A two-dimensional donor in a disc with a magnetic field and a Robin wall: Temple and Lehmann bounds

In effective atomic units, H = ½(−i∇ + A)² − 2/r acts in the 2D continuum region r < 0.5, with ∂ψ/∂r = −2ψ at r = 0.5. The vector potential A_φ = 4r describes a uniform field B = 8. States go as e^(imφ). Enclose E, the lowest level with m = −1. Levels are counted within that sector.

Bounds, including intermediate ones, are rounded outwards (lower ones down, upper ones up). Gaps and percentages come from the printed numbers.

If E < ρ ≤ E₂, the second level, then (H − E)(H − ρ) ≥ 0. That gives Temple's E ≥ ⟨H⟩ − variance/(ρ − ⟨H⟩) whenever ⟨H⟩ < ρ. Here ½(m/r + A_φ)² = 0.5/r² − 4 + 8r². A polynomial with one node whose local energy Hψ/ψ is proved to exceed 48.1 shows that E₂ does too. Rounding down, take ρ = 48.

Put r = ½x and write the radial function as r f(x). On 0 < x < 1,
  Hf = [−2x f″ − 6f′ − (4 + 4x − 2x³)f]/x.
The measure is x³ dx, and f needs f′(1) = −2f(1). The first three basis functions are
  f₁ = 3 − 2x,  Hf₁ = −4 + 8x + 6x² − 4x³
  f₂ = 4x − 3x²,  Hf₂ = −24/x + 32 − 4x + 12x² + 8x³ − 6x⁴
  f₃ = 5x² − 4x³,  Hf₃ = −80 + 100x − 4x² + 16x³ + 10x⁴ − 8x⁵
i, j | ⟨fᵢ, fⱼ⟩ | ⟨fᵢ, Hfⱼ⟩ | ⟨Hfᵢ, Hfⱼ⟩
1, 1 | 31/60 | 137/105 | 1033/210
1, 2 | 89/210 | 73/60 | 13564/1155
2, 2 | 61/168 | 131/70 | 64423/1155
1, 3 | 5/14 | 203/180 | 5188/315
2, 3 | 53/168 | 14669/6930 | 3339737/45045
3, 3 | 101/360 | 6091/2310 | 5285057/45045

Alone, f₁ has ⟨H⟩ = 548/217 ≈ 2.5253 and variance 3.143. Subtracting 3.143/45.47 ≈ 0.0691 gives E ≥ 2.4562.
The 2×2 secular equation 2817ε² − 144432ε + 339214 = 0 has roots 2.4674 and 48.805 (rounded up), so E ≤ 2.4674. Lehmann's vector, which maximizes the Temple bound, is near
  f = 7f₁ − f₂ = 21 − 18x + 3x²,
  Hf = 24/x − 60 + 60x + 30x² − 36x³ + 6x⁴,
with ⟨H⟩ = 4552/1843 ≈ 2.4699 and variance 0.6046. Subtracting 0.6046/45.53 ≈ 0.0133 gives E ≥ 2.4566.
The 3×3 secular equation ε³ − 193.09375ε² + 7387.4951ε − 17046.622 ≈ 0 has roots 2.4642, 48.763 and 141.87 (rounded up), so E ≤ 2.4642. Lehmann's vector is near
  f = 10f₁ − f₃ = 30 − 20x − 5x² + 4x³,
  Hf = 40 − 20x + 64x² − 56x³ − 10x⁴ + 8x⁵,
with ⟨H⟩ ≈ 2.46756 and variance 0.1569. Subtracting 0.1569/45.53 ≈ 0.00345 gives E ≥ 2.46411.

More polynomials close the gap, which is given relative to Δ = E₂ − E ≈ 45.7:
functions | Ritz upper | Temple with Ritz's vector | Lehmann lower | gap/Δ | seconds
1 | 2.526 | 2.456 | 2.456 | 0.0015 | 0.001
2 | 2.4674 | 2.4553 | 2.4574 | 2.2e-4 | 0.003
3 | 2.464187 | 2.463835 | 2.464122 | 1.4e-6 | 0.003
4 | 2.4641392 | 2.4641304 | 2.4641325 | 1.5e-7 | 0.004
6 | 2.46413860624 | 2.46413860505 | 2.46413860542 | 1.8e-11 | 0.008

At ρ = 48, raising the lower bound from 2.464122 to 2.46413860542 closes 26% of the 3-function gap.

Local-energy bounds on the same level as the outer wall moves:
outer wall's r | lower | upper
0.35 | 8.959 | 8.960
0.45 | 3.852 | 3.853
0.5 | 2.464 | 2.465
0.65 | 0.377 | 0.378